Jaynes–Cummings–Hubbard model on the two-sublattice square lattice at filling 1/2

Each site of the infinite two-sublattice square lattice (A and B sites alternate as on a chessboard) holds any number of photons a, and one two-level atom with lowering operator σ, so that n = a†a + σ†σ counts excitations. An A site (1/2 of all) has 4 neighbours, and a B site has 4 neighbours.
H = −Σ_⟨ij⟩ K_ij + Σ u_i, with K_ij = a_i†a_j + h.c. and u = −12(a†σ + σ†a), to which B sites add (3/2)n.
Bound e, the lowest energy per site at mean density ⟨n⟩ = 1/2.

Bounds and percentage ranges are rounded outwards (lower ends down, upper ends up). Gaps and other percentages come from the printed numbers.

Anderson's bound writes H as a sum of overlapping cluster Hamiltonians h, each at least its lowest level. A chemical potential handles the density: replacing u by v = u + 12n shifts e by 6. Each h conserves N = Σ n, so small N can be diagonalized (levels at or near the minimum are rounded down, to certified floors). For the tail of large N, h is bounded by a sum of one-site floors, since ±K_ij ≤ n_i + n_j, and a tangent to the lower polariton, −12√n, gives u ≥ −27/4 − (16/3)n before the shift on B.
A bond, from A to B, has h = −K₁₂ + ¼v₁ + ¼v₂. For N = 0…4 the lowest levels are 0, −0.3872, −0.292, 0.457, 1.454. For whole n the floor is (2/3)n − 1.6875 ≥ 0.6n − 1.6875 on A and (25/24)n − 1.6875 ≥ 0.6n − 1.6875 on B, so h ≥ 0.6N − 3.375, which is at least −0.375 from N = 5 on. So e ≥ −6 + 2 × (−0.3872) ≥ −6.775.

For the star of bonds around a B site, let h be u + 12.64n at the centre, plus the mean of u + 12.64n − 4K over its 4 neighbours. For N = 0…6 the lowest levels are 0, −0.317, −0.4771, −0.4774, −0.28, 0.301, 1.243, and none is below 2.382 from there to N = 15. For whole n the floor is (721/150)n − 6.75 ≥ 0.82n − 6.75 on the centre and (62/75)n − 1.6875 ≥ 0.82n − 1.6875 on each of 4 tips, so h ≥ 0.82N − 13.5, which is at least −0.38 from N = 16 on. The stars add up to H with u replaced by u + 12.64n, so e ≥ −6.32 + 1/2 × (−0.4774) ≥ −6.559.

Trial states bound e from above. The best Gutzwiller product of one-site states that was found has probabilities P(0), P(1), … ≈ 0.409, 0.551, 0.039, 0.001, <0.001, … with |⟨a⟩| = 0.54 and |⟨σ⟩| = 0.40 on A, and 0.652, 0.328, 0.019, 0.001, <0.001, … with |⟨a⟩| = 0.46 and |⟨σ⟩| = 0.34 on B. From its unrounded amplitudes, on-site energy −5.4586 and hopping −0.9922 give e ≤ −6.450. Products of clusters of 2 sites, holding 1/4 of the bonds, give −6.457. Those of 4 sites, holding 1/2 of the bonds, give −6.464.

In the table, a cluster's bonds first have equal weights within a class, each with its share of its ends. Then each u, n and bond gets its own weight. The chemical potential is optimized for every entry. Sectors up to the listed N are certified one by one, on symmetric states, which hold the lowest level by Perron–Frobenius. Gaps from the reweighted bounds to −6.464 are relative to T = 0.986, the size of the hopping energy in the cluster product.
clusters | sites | N ≤ | states in the largest sector | e ≥ (equal) | e ≥ (reweighted) | gap | seconds
bonds | 2 | 18 | 72 | −6.775 | −6.775 | 32% | 0.2
pairs of adjacent bonds | 3, 3 | 8 | 137 | −6.647 | −6.614 | 15% | 0.7
4-rings | 4 | 10 | 786 | −6.611 | −6.611 | 15% | 0.4
stars | 5, 5 | 16 | 5247 | −6.570 | −6.559 | 9.6% | 4

Once averaged over the lattice's symmetries, a state has the same ⟨n⟩, ⟨u⟩ and ⟨K⟩ throughout each class, and reweighting exploits that. The optimum of the equally weighted stars has these uncertified averages:
part | averages | its best share of the class's u or K
α: 1 A site of degree 4 | ⟨n⟩ = 0.64, ⟨u⟩ = −7.43 | <0.01
β: 4 B sites of degree 1 | ⟨n⟩ = 0.34, ⟨u⟩ = −3.43 | <0.01
4 bonds α–β | ⟨K⟩ = 0.51 | <0.01
γ: 1 B site of degree 4 | ⟨n⟩ = 0.36, ⟨u⟩ = −3.62 | 1.00
δ: 4 A sites of degree 1 | ⟨n⟩ = 0.66, ⟨u⟩ = −7.68 | 1.00
4 bonds γ–δ | ⟨K⟩ = 0.52 | 1.00
After reweighting, and leaving out any cluster whose bonds get almost no weight, ⟨u⟩ = −7.75 on A sites, ⟨u⟩ = −3.36 on B sites and ⟨K⟩ = 0.50 on bonds. Leaving the weights of n, of u or of the bonds unoptimized gives −6.569, −6.569 or −6.568. With all weights free, also making equivalent sites agree on every P(n) up to n = 4 adds nothing visible. Thus −6.559 ≤ e ≤ −6.464, and the Gutzwiller bound is too high by 1.4% to 12% of T.

With the hopping scaled by s, using reweighted 4-rings:
s | e ≥ | Gutzwiller e ≤
1/4 | −6.045 | −5.999
1/2 | −6.175 | −6.053
3/4 | −6.371 | −6.223
5/4 | −6.881 | −6.715
3/2 | −7.171 | −7.005
2 | −7.801 | −7.644
As e is concave in s, the true hopping energy at s = 1 is at least (−7.801 + 6.464)/1 = −1.337 and at most (−6.464 + 6.175)/0.5 = −0.578.